Raising a lower bound a few operators at a time: 5 electrons in 4 orbitals of the cyanomethyl radical with its C2–N bond stretched to 2.25 Å, with one electron removed

The cyanomethyl radical (C₂H₂N, SMILES [CH2]C#N, with its heavy atoms numbered from the left), with its C2–N bond stretched from 1.16 to 2.25 Å. It lies in the yz plane. We keep 5 electrons in 4 localized ROHF/def2-SVP orbitals of the doublet, and freeze the other 16. Filled in the mean field: 1 = sp(C2), 2 = py(N). Half filled: 3 = px(N). Empty: 4 = pz(N).

Let a_p and b_p remove an up and a down electron from orbital p, and E_pq = a_p†a_q + b_p†b_q. Then H = Σ h_pq E_pq + ½ Σ (pq|rs) (E_pq E_rs − δ_qr E_ps) is defined by these rounded integrals, with h_pq = h_qp and (pq|rs) = (qp|rs) = (rs|pq). Any others are set to zero. That can drop small repulsion integrals, apart from their mean field, which we add to h. With that and the rounding, this H is only a model of the active space. Energies are in millihartree.
h11 = −2049, h22 = −2232, h33 = −2258, h44 = −2269, h14 = 146
(11|11) = 617, (11|22) = 292, (11|33) = 291, (11|44) = 347, (22|22) = 662, (22|33) = 611, (22|44) = 611, (33|33) = 697, (33|44) = 627, (44|44) = 701
(12|12) = 5, (13|13) = 3, (14|14) = 52, (23|23) = 34, (24|24) = 33, (34|34) = 35
(11|14) = 85, (22|14) = −80, (33|14) = −84, (44|14) = −85
(12|24) = −9, (13|34) = −9

Here we take one electron away, and keep the same orbitals and geometry.

E₀ is the lowest energy of this finite-basis H for N↑ = 3 up and N↓ = 1 down electrons. Write u_p = a_p†a_p and d_p = b_p†b_p for the occupations. ⟨H⟩ is linear in the moments, the expectation values of normal-ordered products, which make up the reduced density matrices (RDMs). As H is real, we can take the state to be real, so that a product and its adjoint have the same moment. Minimizing ⟨H⟩ over all values of the moments that meet a chosen set of necessary conditions is a semidefinite program, and gives a lower bound (the variational 2-RDM method, or bootstrap).

The N-representability conditions that we impose are:
- Sum rules: ⟨(N↑ − 3)X⟩ = ⟨(N↓ − 1)X⟩ = 0, where X is 1, a_p†a_q or b_p†b_q.
- Products of occupations have the moments of some probability distribution over determinants. Any other moment has the box bounds ±0.5.
- The square O†O has ⟨O†O⟩ ≥ 0 for every real combination O of the operators in a chosen basis, so that their moment matrix ⟨A†B⟩ is positive semidefinite. It has a block for each way of changing N↑ and N↓: a†a (with b†b and 1), a†b, b†a, aa, ba, bb, a†a†, a†b†, b†b†, a, b, a† and b†. Complete blocks give the P (pair), Q (hole pair) and G (particle–hole) conditions.

This H is small enough to diagonalize, so we do that first. To make a trial state, we take the main kets of the exact lowest state, and optimize and round their amplitudes. This trial state, which we don't normalize, gives an upper bound. In its kets, pq creates the singlet pair a_p†b_q† + a_q†b_p†, pp creates a_p†b_p†, and a lone p creates a_p†.
ψ = 50|11 2 3⟩ − 24|14 2 3⟩ − 7|44 2 3⟩ + 6|34 1 2⟩ − 5|24 1 3⟩
Its energy is U ≈ −6303.611. The orbitals hold 1.73, 1.00, 1.00 and 0.27 electrons. By the gap we mean U minus the lower bound, and by a gain or loss a rise or fall of the lower bound. We also solve with complete blocks beforehand, and use that bound and E₀ to judge our progress and decide when to stop.

We start with these operators in the basis:
Complete blocks: aa, ba
The bound is then −6490.9.

At each step we look for single operators or small groups that would rule out the current minimizer, and shortlist them, mainly by cheap estimates that use ψ. We try each candidate by solving again, and keep the one that raises the bound most per operator. Those that we show or work through are picked afterwards: the winner, and a sample that favours large gains and violations. Choices are made before rounding, and ties or very near ties are broken arbitrarily. Gains, losses and computed bounds follow from the rounded gaps, so a very small gain or loss shows as zero. Moments, matrix entries, weights and other diagnostics are each rounded from unrounded values, so they can disagree in the last digits, or show as zero when small. Numbers are computed in floating point unless they are called proved. Proved bounds are rounded outwards, and the windows between them come from the printed numbers. By the minimizer we mean the optimal moments, taken near their analytic centre if they aren't unique.

The dual solution is a certificate: it writes ⟨H⟩ as the bound plus nonnegative terms, such as weighted squares. A term's slack is its value in ψ, so the slacks add up to the gap and show where the bound, or ψ, falls short. In a tight certificate, an operator's square can therefore have a large weight only if the operator nearly annihilates ψ. A certificate's split into squares isn't unique, so squares that we quote in different places can come from different splits. If a square averages to −v at the minimizer, forcing it up to zero should raise the bound by about kv²/2, where k is its stiffness. A new operator often gains more than that, since it allows other squares too. One extra solve gives the stiffness of every square: 1/k = gᵀ(∇²Φ)⁻¹g, where g is the gradient of that average with respect to the independent moments, and Φ = −μ Σ log det is the interior-point solver's barrier, summed over the blocks and scalar inequalities, at the central path's point with μ = gap/200. These estimates can be a poor guide, so we leave them out at steps where box bounds account for much of the gap, and out of a step's table, or its set of worked examples, if that has an estimate far above the gap.

Step 1. The gap is 187.3. We try 13 candidates, and show 8.
Terms with most slack, taking at most one from each block: the square of b1a1 + 0.57 b4a1 + 0.56 b4a4 + 0.21 b1a4 + … with weight 172 has 58; 224⟨u2u3u4d1⟩ has 38; 811⟨u2u3u4d4⟩ has 12.
(a) The minimizer has ⟨b1†b4⟩ = 0.15 (−0.14 in ψ; coefficient 292 in ⟨H⟩, counting every term with this moment), ⟨u1b1†b4⟩ = −0.48 (−0.19 in ψ; coefficient 170 in ⟨H⟩), ⟨u1d4⟩ = 0.36 (0.05 in ψ), ⟨d1⟩ = 0.64, ⟨d4⟩ = 0.36 and ⟨u1d1⟩ = 0.64. For O = a1†b1 − a1†b4,
⟨O†O⟩ = [⟨d1⟩ − ⟨u1d1⟩] + [⟨d4⟩ − ⟨u1d4⟩] − 2[⟨b1†b4⟩ − ⟨u1b1†b4⟩] = 0.00 + 0.00 − 1.26 = −1.26, against 0.09 in ψ.
Adding a1†b1 and a1†b4 would give the enlarged matrix the lowest eigenvalue −0.63, whose eigenvector's square has stiffness 2600, which suggests a gain of 516, except that a gain can't exceed the gap. They gain 122.6.
(b) The minimizer has ⟨d3b1†b4⟩ = 0.5 (0.00 in ψ; coefficient −150 in ⟨H⟩), ⟨d1d3⟩ = 0 and ⟨d3d4⟩ = 0. For O = b3b1 + b4b3,
⟨O†O⟩ = ⟨d1d3⟩ + ⟨d3d4⟩ − 2⟨d3b1†b4⟩ = 0.00 + 0.00 − 1.00 = −1.00, against 0 in ψ.
Adding b3b1 and b4b3 would give eigenvalue −0.50 and stiffness 59, so we expect 7.4. They gain 4.0. The new minimizer satisfies this square mainly by moving ⟨d3b1†b4⟩ from 0.5 to 0.
Gains from other candidates: a1†a4 and b4†b1 → 42.4; a1†b1, a4†b1 and a4†b4 → 45.7; a1†b1 and a4†b4 → 39.1; b2b1 and b4b2 → 4.0; a1†b1† and a1†b4† → 122.6; a1†b4† and a4†b1† → 39.1.
We keep a1†b1 and a1†b4. To see why a1†b4 and a1†b1 go together, note that a1†b4|44 2 3⟩ = a1†b1|14 2 3⟩. These kets have amplitudes −7 and −24 in ψ, so they cancel in a1†b4 − 0.29 a1†b1. Its square averages to less than 0.00001 in ψ, against 0.015 for a1†b4 alone. The new certificate has a1†b1 in the square of a1†b4 − 0.58 a1†b1, with weight 256.

Step 2. The gap is 64.7. We try 12 candidates, and show 6.
Terms with most slack: the square of b4a4 + 0.74 b1a1 + 0.49 b1a4 − 0.18 b4a1 + … with weight 112 has 14; the square of a1†b1 − 0.26 a1†b4 with weight 47 has 7; 40⟨u2u3u4d1⟩ has 7.
The minimizer has ⟨u1u4⟩ = 1 (0.02 in ψ), ⟨u1⟩ = 1, ⟨u4⟩ = 1, ⟨d1⟩ = 0.56 and ⟨d1a1†a4⟩ = −0.5. For O = a1†a4 + a4†a1 + d1,
⟨O†O⟩ = [⟨u4⟩ − ⟨u1u4⟩] + [⟨u1⟩ − ⟨u1u4⟩] + ⟨d1⟩ + 4⟨d1a1†a4⟩ = 0.00 + 0.00 + 0.56 − 2.00 = −1.44, against 0.47 in ψ.
Adding a1†a4, a4†a1 and d1 would give eigenvalue −0.48 and stiffness 570, so we expect 66, except that a gain can't exceed the gap. They gain 22.5.
Other candidates:
add | lowest eigenvector of the enlarged matrix | eigenvalue −v | eigenvector's square in ψ | k | kv²/2 | gain
a4†b1 | 0.7 a4†b1 − 0.7 a1†b1 − 0.2 a1†b4 | −0.53 | 0.094 | 620 | 87 | 37.6
b2b1, b4b2 | 0.7 b2b1 − 0.7 b4b2 | −0.50 | 0 | 120 | 15 | 4.0
b3b1, b4b3 | 0.7 b3b1 + 0.7 b4b3 | −0.50 | 0 | 120 | 15 | 4.0
a1†b1†, a4†b1† | 0.7 a1†b1† + 0.7 a4†b1† | −0.43 | 0.005 | 450 | 42 | 31.5
a1†b3†, a4†b3† | 0.7 a1†b3† − 0.7 a4†b3† | −0.28 | 0.16 | 270 | 11 | 6.3
We keep a4†b1, which moves an electron from sp(C2) to pz(N) and flips its spin. The operator a4†b1 − 2.3 a1†b1 puts an electron into the combination of orbitals φ4 − 2.3φ1 (where φ_p is orbital p), which already holds 0.96 up electrons. So its square averages to only 0.0081 in ψ, against 0.75 for a4†b1 alone. The new certificate has a4†b1 in the square of a1†b4 + 0.7 a1†b1 − 0.45 a4†b1, with weight 171, and its cross terms with a4†b1 supply 107 of the coefficient 170 of ⟨d1a1†a4⟩ in ⟨H⟩.

Step 3. The gap is 27.11. We try 12 candidates, and show 8.
Terms with most slack: the square of a4a3 + 0.75 a3a1 with weight 6.6 has 8; the square of b4a3 + 0.32 b3a1 + 0.28 b3a4 − 0.22 b1a3 with weight 37 has 6; 4.0(0.5 + ⟨d2b1†b4⟩) has 2.0.
(a) The minimizer has ⟨d3a1†a4⟩ = 0.30 (0.00 in ψ; coefficient −168 in ⟨H⟩), ⟨u1d3⟩ = 0.30 (0.01 in ψ), ⟨u4d3⟩ = 0.30 (0.01 in ψ) and ⟨d3⟩ = 0.30. For O = a1†b3 + a4†b3,
⟨O†O⟩ = [⟨d3⟩ − ⟨u1d3⟩] + [⟨d3⟩ − ⟨u4d3⟩] − 2⟨d3a1†a4⟩ = 0.00 + 0.00 − 0.60 = −0.60, against 0 in ψ.
Adding a1†b3 and a4†b3 would give eigenvalue −0.30 and stiffness 250, so we expect 11. They gain 13.57, though neither helps alone.
(b) The minimizer has ⟨d2b1†b4⟩ = −0.5 (0.00 in ψ; coefficient −142 in ⟨H⟩), ⟨d1d2⟩ = 0 and ⟨d2d4⟩ = 0. For O = b2b1 − b4b2,
⟨O†O⟩ = ⟨d1d2⟩ + ⟨d2d4⟩ + 2⟨d2b1†b4⟩ = 0.00 + 0.00 − 1.00 = −1.00, against 0 in ψ.
Adding b2b1 and b4b2 would give eigenvalue −0.50 and stiffness 250, so we expect 31, except that a gain can't exceed the gap. They gain 4.00.
Gains from other candidates: b1†b4 and d3 → 2.93; b3†b1 and b3†b4 → 3.71; a2†b2 → 5.74; a3†b3 → 6.96; b3b1 and b4b3 → 4.00; a1†b1† and a4†b1† → 20.13.
We keep a1†b1† and a4†b1†. The new certificate has a4†b1† in the square of a1†b1† + 0.49 a4†b1†, with weight 93, and its cross terms with a4†b1† supply 91 of the coefficient 170 of ⟨d1a1†a4⟩ in ⟨H⟩.

Step 4. The gap is 6.98. We try 13 candidates, and show 9.
Terms with most slack: 4.0(0.5 + ⟨d2b1†b4⟩) has 2.0; 4.0(0.5 − ⟨d3b1†b4⟩) has 2.0.
(a) The minimizer has ⟨d2b1†b4⟩ = −0.5 (0.00 in ψ; coefficient −142 in ⟨H⟩), ⟨d2⟩ = 0.01, ⟨d1d2⟩ = 0 and ⟨d2d4⟩ = 0. For O = b1†b2 − b4†b2,
⟨O†O⟩ = [⟨d2⟩ − ⟨d1d2⟩] + [⟨d2⟩ − ⟨d2d4⟩] + 2⟨d2b1†b4⟩ = 0.01 + 0.01 − 1.00 = −0.98, against 0.01 in ψ.
Adding b1†b2 and b4†b2 would constrain ⟨d2b1†b4⟩, whose box-bound term has slack 2.0. They gain 3.90.
(b) The minimizer has ⟨a1†b2†b1a2⟩ = −0.11 (0.04 in ψ; coefficient 10 in ⟨H⟩), ⟨d1⟩ = 0.90, ⟨u1d1⟩ = 0.73, ⟨u2d2⟩ = 0.00, ⟨u4d1⟩ = 0.18, ⟨d1a1†a4⟩ = −0.36 and ⟨a2†b1†b2a4⟩ = 0.11. For O = a2†b2 − 0.9 a1†b1 + 0.5 a4†b1,
⟨O†O⟩ = [⟨d2⟩ − ⟨u2d2⟩] + 0.81[⟨d1⟩ − ⟨u1d1⟩] + 0.25[⟨d1⟩ − ⟨u4d1⟩] + 1.8⟨a1†b2†b1a2⟩ − ⟨a2†b1†b2a4⟩ + 0.9⟨d1a1†a4⟩ = 0.01 + 0.14 + 0.18 − 0.20 − 0.11 − 0.32 = −0.30, against 0.001 in ψ.
Adding a2†b2 gains 1.72.
(c) The minimizer has ⟨d3b1†b4⟩ = 0.5 (0.00 in ψ; coefficient −150 in ⟨H⟩), ⟨d3⟩ = 0.02, ⟨d1d3⟩ = 0 and ⟨d3d4⟩ = 0. For O = b1†b3 + b4†b3,
⟨O†O⟩ = [⟨d3⟩ − ⟨d1d3⟩] + [⟨d3⟩ − ⟨d3d4⟩] − 2⟨d3b1†b4⟩ = 0.02 + 0.02 − 1.00 = −0.96, against 0.02 in ψ.
Adding b1†b3 and b4†b3 would constrain ⟨d3b1†b4⟩, whose box-bound term has slack 2.0. They gain 3.86.
Gains from other candidates: b1†b4 and d3 → 3.72; a3†b3 → 0.34; b2b1 and b4b2 → 4.00; b3b1 and b4b3 → 4.00; a2†b2† → 0.30; b1†b3† and b3†b4† → 3.02.
We keep b2b1 and b4b2.

Step 5. The gap is 2.980. We try 12 candidates, and show 8.
Terms with most slack: the square of b2a4 − 0.87 b2a1 − 0.49 b4a2 − 0.35 b1a2 with weight 16 has 1.4; the square of a4a2 − 0.51 a2a1 with weight 7.8 has 0.5.
(a) The minimizer has ⟨u2b1†b4⟩ = −0.247 (−0.14 in ψ; coefficient −160 in ⟨H⟩), ⟨u2⟩ = 0.991, ⟨d1⟩ = 0.90, ⟨d4⟩ = 0.07, ⟨u2d1⟩ = 0.90, ⟨u2d4⟩ = 0.07 and ⟨b1†b4⟩ = −0.151. For O = a2†b1† + a2†b4†,
⟨O†O⟩ = [1 − ⟨u2⟩ − ⟨d1⟩ + ⟨u2d1⟩] + [1 − ⟨u2⟩ − ⟨d4⟩ + ⟨u2d4⟩] + 2[⟨u2b1†b4⟩ − ⟨b1†b4⟩] = 0.009 + 0.009 − 0.192 = −0.174, against 0.015 in ψ.
Adding a2†b1† and a2†b4† would give eigenvalue −0.087 and stiffness 1000, so we expect 3.8, except that a gain can't exceed the gap. They gain 0.698, though neither helps alone.
(b) The minimizer has ⟨a1†b2†b1a2⟩ = −0.11 (0.04 in ψ; coefficient 10 in ⟨H⟩), ⟨d2⟩ = 0.01, ⟨u1d1⟩ = 0.73, ⟨u2d2⟩ = 0.00, ⟨u4d1⟩ = 0.18, ⟨d1a1†a4⟩ = −0.36 and ⟨a2†b1†b2a4⟩ = 0.11. For O = a2†b2 − 0.9 a1†b1 + 0.5 a4†b1,
⟨O†O⟩ = [⟨d2⟩ − ⟨u2d2⟩] + 0.81[⟨d1⟩ − ⟨u1d1⟩] + 0.25[⟨d1⟩ − ⟨u4d1⟩] + 1.8⟨a1†b2†b1a2⟩ − ⟨a2†b1†b2a4⟩ + 0.9⟨d1a1†a4⟩ = 0.01 + 0.14 + 0.18 − 0.20 − 0.11 − 0.32 = −0.30, against 0.001 in ψ.
Adding a2†b2 would give eigenvalue −0.14 and stiffness 310, so we expect 3.0, except that a gain can't exceed the gap. It gains 1.716.
Gains from other candidates: a1†a2, a4†a2 and b1†b2 → 1.251; u2, u3 and b1†b4 → 0.629; a3†a1 and a3†a4 → 0.457; a3†b3 → 0.335; a1†a2† and a2†a4† → 0.599; a1†b2†, a2†b1† and a4†b2† → 1.122.
We keep a2†b2, which flips the spin in py(N). Note that a2†b2|24 1 3⟩ = a4†b1|11 2 3⟩. These kets have amplitudes −5 and 50 in ψ, so they cancel in a2†b2 + 0.1 a4†b1. Its square averages to 0 in ψ, against 0.0075 for a2†b2 alone. The new certificate has a2†b2 in the square of a2†b2 − 0.26 a1†b4 + 0.21 a4†b1 − 0.14 a1†b1, with weight 55.

Step 6. The gap is 1.264. We try 13 candidates, and show 8.
Slack in each block or other part of the certificate, leaving out any that rounds to zero: a†b 0.05, aa 0.55, ba 0.65, a†b† 0.01.
Terms with most slack: the square of a4a2 − 0.5 a2a1 with weight 8.0 has 0.54; the square of b2a2 + 0.68 b3a3 + 0.24 b4a4 + 0.24 b4a1 + … with weight 108 has 0.34.
(a) The minimizer has ⟨u2a1†a4⟩ = −0.40 (−0.33 in ψ; coefficient −142 in ⟨H⟩). For A = a1†a2† and B = a2†a4†,
⟨A†A⟩ = 1 − ⟨u1⟩ − ⟨u2⟩ + ⟨u1u2⟩ = 0
⟨A†B⟩ = ⟨a1†a4⟩ − ⟨u2a1†a4⟩ = 0.070, ⟨B†B⟩ = 1 − ⟨u2⟩ − ⟨u4⟩ + ⟨u2u4⟩ = 0
So O = A − B has ⟨O†O⟩ = −0.14, against 0 in ψ.
Adding a1†a2† and a2†a4† would give eigenvalue −0.070 and stiffness 1400, so we expect 3.4, except that a gain can't exceed the gap. They gain 0.537.
(b) The minimizer has ⟨a1†b1†b2a2⟩ = −0.031 (0.000 in ψ; coefficient 10 in ⟨H⟩), ⟨u1⟩ = 0.812, ⟨u2⟩ = 0.991, ⟨d1⟩ = 0.911, ⟨d2⟩ = 0.009, ⟨u1d1⟩ = 0.736 and ⟨u2d2⟩ = 0.001. For O = a2†b2† + 0.8 a1†b1†,
⟨O†O⟩ = [1 − ⟨u2⟩ − ⟨d2⟩ + ⟨u2d2⟩] + 0.64[1 − ⟨u1⟩ − ⟨d1⟩ + ⟨u1d1⟩] + 1.6⟨a1†b1†b2a2⟩ = 0.001 + 0.008 − 0.050 = −0.041, against 0.0093 in ψ.
Adding a2†b2† would give eigenvalue −0.025 and stiffness 580, so we expect 0.18. It gains 0.220.
(c) The minimizer has ⟨a1†b3†b1a3⟩ = −0.068 (0.04 in ψ; coefficient 6 in ⟨H⟩), ⟨d3⟩ = 0.01, ⟨u3d3⟩ = 0.00, ⟨u4d1⟩ = 0.17, ⟨d1a1†a4⟩ = −0.36 and ⟨a3†b1†b3a4⟩ = 0.08. For O = a3†b3 − 0.9 a1†b1 + 0.5 a4†b1,
⟨O†O⟩ = [⟨d3⟩ − ⟨u3d3⟩] + 0.81[⟨d1⟩ − ⟨u1d1⟩] + 0.25[⟨d1⟩ − ⟨u4d1⟩] + 1.8⟨a1†b3†b1a3⟩ − ⟨a3†b1†b3a4⟩ + 0.9⟨d1a1†a4⟩ = 0.010 + 0.142 + 0.185 − 0.122 − 0.080 − 0.324 = −0.189, against 0.002 in ψ.
Adding a3†b3 would give eigenvalue −0.091 and stiffness 210, so we expect 0.87. It gains 0.229.
Gains from other candidates: a1†a4, u2 and u3 → 0.376; a2†a1 and a2†a4 → 0.463; a3†a1 and a3†a4 → 0.438; a1†a3† and a3†a4† → 0.537; a3†b3† → 0.087.
We keep a1†a2† and a2†a4†.

Step 7. The gap is 0.727. We try 13 candidates, and show 9.
Slack by part: a†b 0.10, ba 0.62, a†b† 0.01.
(a) The minimizer has ⟨a1†b3†b1a3⟩ = −0.06 (0.04 in ψ; coefficient 6 in ⟨H⟩). For A = a3†b1†, B = a1†b3† and C = a4†b3†,
⟨A†A⟩ = 1 − ⟨u3⟩ − ⟨d1⟩ + ⟨u3d1⟩ = 0.01
⟨A†B⟩ = ⟨a1†b3†b1a3⟩ = −0.064, ⟨B†B⟩ = 1 − ⟨u1⟩ − ⟨d3⟩ + ⟨u1d3⟩ = 0.19
⟨A†C⟩ = ⟨a3†b1†b3a4⟩ = 0.07, ⟨B†C⟩ = −⟨a1†a4⟩ + ⟨d3a1†a4⟩ = 0.34, ⟨C†C⟩ = 1 − ⟨u4⟩ − ⟨d3⟩ + ⟨u4d3⟩ = 0.79
So O = A + 0.8B − 0.4C has ⟨O†O⟩ = −0.12, against 0.043 in ψ.
Adding a1†b3†, a3†b1† and a4†b3† would give eigenvalue −0.065 and stiffness 250, so we expect 0.53. They gain 0.139, though none of them helps alone.
(b) The minimizer has ⟨a1†b1†b3a3⟩ = −0.028 (0.000 in ψ; coefficient 6 in ⟨H⟩), ⟨u1⟩ = 0.810, ⟨d3⟩ = 0.012, ⟨u1u3⟩ = 0.798 and ⟨d1d3⟩ = 0. For O = a3†a1 + b1†b3,
⟨O†O⟩ = [⟨u1⟩ − ⟨u1u3⟩] + [⟨d3⟩ − ⟨d1d3⟩] + 2⟨a1†b1†b3a3⟩ = 0.012 + 0.012 − 0.056 = −0.032, against 0.021 in ψ.
Adding a3†a1 and b1†b3 would give eigenvalue −0.016 and stiffness 260, so we expect 0.033. They gain 0.031.
(c) The minimizer has ⟨a1†b3†b1a3⟩ = −0.064 (0.04 in ψ; coefficient 6 in ⟨H⟩), ⟨d1⟩ = 0.92, ⟨u1d1⟩ = 0.74, ⟨u3d3⟩ = 0.00, ⟨u4d1⟩ = 0.18, ⟨d1a1†a4⟩ = −0.36 and ⟨a3†b1†b3a4⟩ = 0.07. For O = a3†b3 − 0.9 a1†b1 + 0.5 a4†b1,
⟨O†O⟩ = [⟨d3⟩ − ⟨u3d3⟩] + 0.81[⟨d1⟩ − ⟨u1d1⟩] + 0.25[⟨d1⟩ − ⟨u4d1⟩] + 1.8⟨a1†b3†b1a3⟩ − ⟨a3†b1†b3a4⟩ + 0.9⟨d1a1†a4⟩ = 0.012 + 0.146 + 0.185 − 0.115 − 0.070 − 0.324 = −0.166, against 0.002 in ψ.
Adding a3†b3 would give eigenvalue −0.086 and stiffness 250, so we expect 0.92, except that a gain can't exceed the gap. It gains 0.230.
Gains from other candidates: a1†a3, a3†a1 and b1†b3 → 0.087; a1†a3, a4†a3 and b1†b3 → 0.147; a2†a1, a4†a2 and b1†b2 → 0.172; a1†b3† and a3†b1† → 0.020; a2†b2† → 0.202; a3†b3† → 0.099.
We keep a3†b3, which flips the spin in px(N). Note that a3†b3|34 1 2⟩ = −a4†b1|11 2 3⟩. These kets have amplitudes 6 and 50 in ψ, so they cancel in a3†b3 + 0.12 a4†b1. Its square averages to 0 in ψ, against 0.011 for a3†b3 alone. The new certificate has a3†b3 in the square of a3†b3 − 0.37 a2†b2 − 0.17 a1†b4 + 0.12 a4†b1 + …, with weight 67, and its cross terms with a3†b3 supply −16 of the coefficient −18 of ⟨a3†b1†b3a4⟩ in ⟨H⟩.

Step 8. The gap is 0.497. We try 12 candidates, and show 7.
Terms with most slack: the square of b2a2 + 0.68 b3a3 + 0.25 b4a4 + 0.1 b1a1 + … with weight 119 has 0.31; the square of a1†b4 − 0.27 a1†b1 − 0.05 a2†b2 + … with weight 701 has 0.09.
(a) The minimizer has ⟨a1†b1†b2a2⟩ = −0.034 (0.000 in ψ; coefficient 10 in ⟨H⟩) and ⟨u2b1†b4⟩ = −0.163 (−0.144 in ψ; coefficient −160 in ⟨H⟩). For A = a2†b1, B = a1†b2 and C = a2†b4,
⟨A†A⟩ = ⟨d1⟩ − ⟨u2d1⟩ = 0
⟨A†B⟩ = −⟨a1†b1†b2a2⟩ = 0.034, ⟨B†B⟩ = ⟨d2⟩ − ⟨u1d2⟩ = 0
⟨A†C⟩ = ⟨b1†b4⟩ − ⟨u2b1†b4⟩ = 0.017, ⟨B†C⟩ = −⟨a1†b4†b2a2⟩ = −0.01, ⟨C†C⟩ = ⟨d4⟩ − ⟨u2d4⟩ = 0
So O = A − 0.9B − 0.6C has ⟨O†O⟩ = −0.092, against 0 in ψ.
Adding a1†b2, a2†b1 and a2†b4 would give eigenvalue −0.042 and stiffness 370, so we expect 0.33. They gain 0.290, though none of them helps alone.
(b) The minimizer has ⟨a1†b1†b2a2⟩ = −0.034 (0.000 in ψ; coefficient 10 in ⟨H⟩), ⟨u1⟩ = 0.809, ⟨u2⟩ = 0.993, ⟨d1⟩ = 0.918, ⟨d2⟩ = 0.008, ⟨u1d1⟩ = 0.740 and ⟨u2d2⟩ = 0.002. For O = a2†b2† + 0.8 a1†b1†,
⟨O†O⟩ = [1 − ⟨u2⟩ − ⟨d2⟩ + ⟨u2d2⟩] + 0.64[1 − ⟨u1⟩ − ⟨d1⟩ + ⟨u1d1⟩] + 1.6⟨a1†b1†b2a2⟩ = 0.001 + 0.008 − 0.054 = −0.045, against 0.0093 in ψ.
Adding a2†b2† would give eigenvalue −0.028 and stiffness 810, so we expect 0.32. It gains 0.279.
Gains from other candidates: a2†a1 and b1†b2 → 0.171; a1†b2 and a2†b1 → 0.280; a1†b2, a2†b1 and a4†b2 → 0.290; a2†b1 and a4†b2 → 0.280; a4†b4 → 0.093.
We keep a2†b2†, which puts a pair into py(N). The new certificate has a2†b2† in the square of a1†b1† + 0.5 a4†b1† + 0.1 a2†b2†, with weight 83.

With 12 operators added, the bound is −6303.829 and the gap is 0.218. We stop here, because little is left to gain in this way.

To judge what completing one block would gain, we can add up kv²/2 over the negative eigenvectors that it would have at the last minimizer:
block | lowest eigenvalue | Σ kv²/2 | gain
a†a | −0.024 | 0.23 | 0.131
a†b | −0.027 | 0.29 | 0.131
b†a | 0.0043 | 0 | 0.000
bb | 0 | 0 | 0.000
a†a† | 0 | 0 | 0.000
a†b† | −0.025 | 0.15 | 0.131
b†b† | 0.019 | 0 | 0.000
Completing every block, which gives all of P, Q and G, would leave a gap of 0.087. Adding the T1 and T2 conditions as well, ⟨O†O + OO†⟩ ≥ 0 for every cubic O, would leave 0.087.

For a proof in whole numbers, we take the conditions that we chose, and leave out operators or split blocks wherever that loses little. We then search for whole numbers near their sum-of-squares certificate for 20⟨H⟩, by lattice reduction and simulated annealing. Each Gram matrix Z below is given by its lower triangle. It is positive semidefinite, since in Gaussian elimination every pivot is positive, and so Σ Z_AB ⟨A†B⟩ ≥ 0.

a1†b4: 15046
a1†b1: −2120 2784
a3†b3: −201 −60 1716
a4†b1: −1040 −1121 180 727
a2†b2: −777 −274 −680 200 395
Pivots: 15046, 2485, 1710, 0.08, 2.1

b4a1: 3340
b3a3: −180 3141
b4a4: −848 700 1609
b2a2: −180 680 660 1052
b1a4: 1040 −180 −20 −263 654
b1a1: 1260 60 0 −67 579 611
Pivots: 3340, 3131, 1257, 720, 157, 0.03

b2a1: 1816
b2a4: −748 1479
b4a2: −957 660 565
b1a2: −174 20 80 19
Pivots: 1816, 1171, 0.33, 0.04

b3a4: 1522
b3a1: −828 451
b4a3: 700 −381 323
Pivots: 1522, 0.55, 1.0

b2b1: 149319
b4b2: −80 149317
Pivots: 149319, 149317

a1†a2†: 149297
a2†a4†: −80 149296
Pivots: 149297, 149296

a1†b1†: 1693
a4†b1†: 852 429
a2†b2†: 167 83 37
Pivots: 1693, 0.23, 16

Sum rules: (N↑ − 3)(−3000 a1†a4 − 3360 b1†b4) + (N↓ − 1)(−1704 a1†a4 − 3000 b1†b4)
Subtract the averages of all these from 20⟨H⟩. For example, these coefficients of 20⟨H⟩ split as follows:
⟨a1†a4⟩: 5840 = −160 (a†a†) − 1704 (a†b†) + 7704 (sum rules)
⟨b1†b4⟩: 5840 = −4240 (a†b) + 10080 (sum rules)
⟨u1b1†b4⟩: 3400 = 4240 (a†b) + 2520 (ba) − 3360 (sum rules)
⟨u2a1†a4⟩: −2840 = 160 (a†a†) − 3000 (sum rules)
⟨u3a1†a4⟩: −3000 = −3000 (sum rules)
⟨d1a1†a4⟩: 3400 = 2242 (a†b) + 1158 (ba) + 1704 (a†b†) − 1704 (sum rules)
⟨u3b1†b4⟩: −3360 = −3360 (sum rules)
The part of the remainder that has only occupations is −300752 + 110010⟨u1⟩ + 253990⟨u2⟩ − 45160⟨u3⟩ + 104345⟨u4⟩ − 42369⟨d1⟩ − 44998⟨d2⟩ − 46876⟨d3⟩ − 60426⟨d4⟩ − 143557⟨u1u2⟩ + 5760⟨u1u3⟩ + 5900⟨u1u4⟩ + 12820⟨u1d1⟩ + 4024⟨u1d2⟩ + 5369⟨u1d3⟩ + 18646⟨u1d4⟩ + 11540⟨u2u3⟩ − 137736⟨u2u4⟩ + 5821⟨u2d1⟩ + 12546⟨u2d2⟩ + 12220⟨u2d3⟩ + 11655⟨u2d4⟩ + 11840⟨u3u4⟩ + 5820⟨u3d1⟩ + 12220⟨u3d2⟩ + 12515⟨u3d3⟩ + 12217⟨u3d4⟩ + 6584⟨u4d1⟩ + 10741⟨u4d2⟩ + 11018⟨u4d3⟩ + 12411⟨u4d4⟩ − 143579⟨d1d2⟩ + 5760⟨d1d3⟩ + 5900⟨d1d4⟩ + 11540⟨d2d3⟩ − 137757⟨d2d4⟩ + 11840⟨d3d4⟩.
Its lowest values on determinants are −126077 on u1u2u3d1, −126077 on u2u3u4d1, −126077 on u1u2u3d4, −126076 on u2u3u4d4, −126070 on u1u3u4d2 and −126069 on u1u2u4d3.
Every other moment cancels.
So E₀ ≥ −126077/20. The computed bound was −6303.829, so this shorter proof gives up 0.021.

With the trial state, we have proved −6303.850 ≤ E₀ ≤ −6303.610, a window of 0.240. Our earlier diagonalization gave E₀ ≈ −6303.698, so the lower bound is off by 0.152 and the upper by 0.088.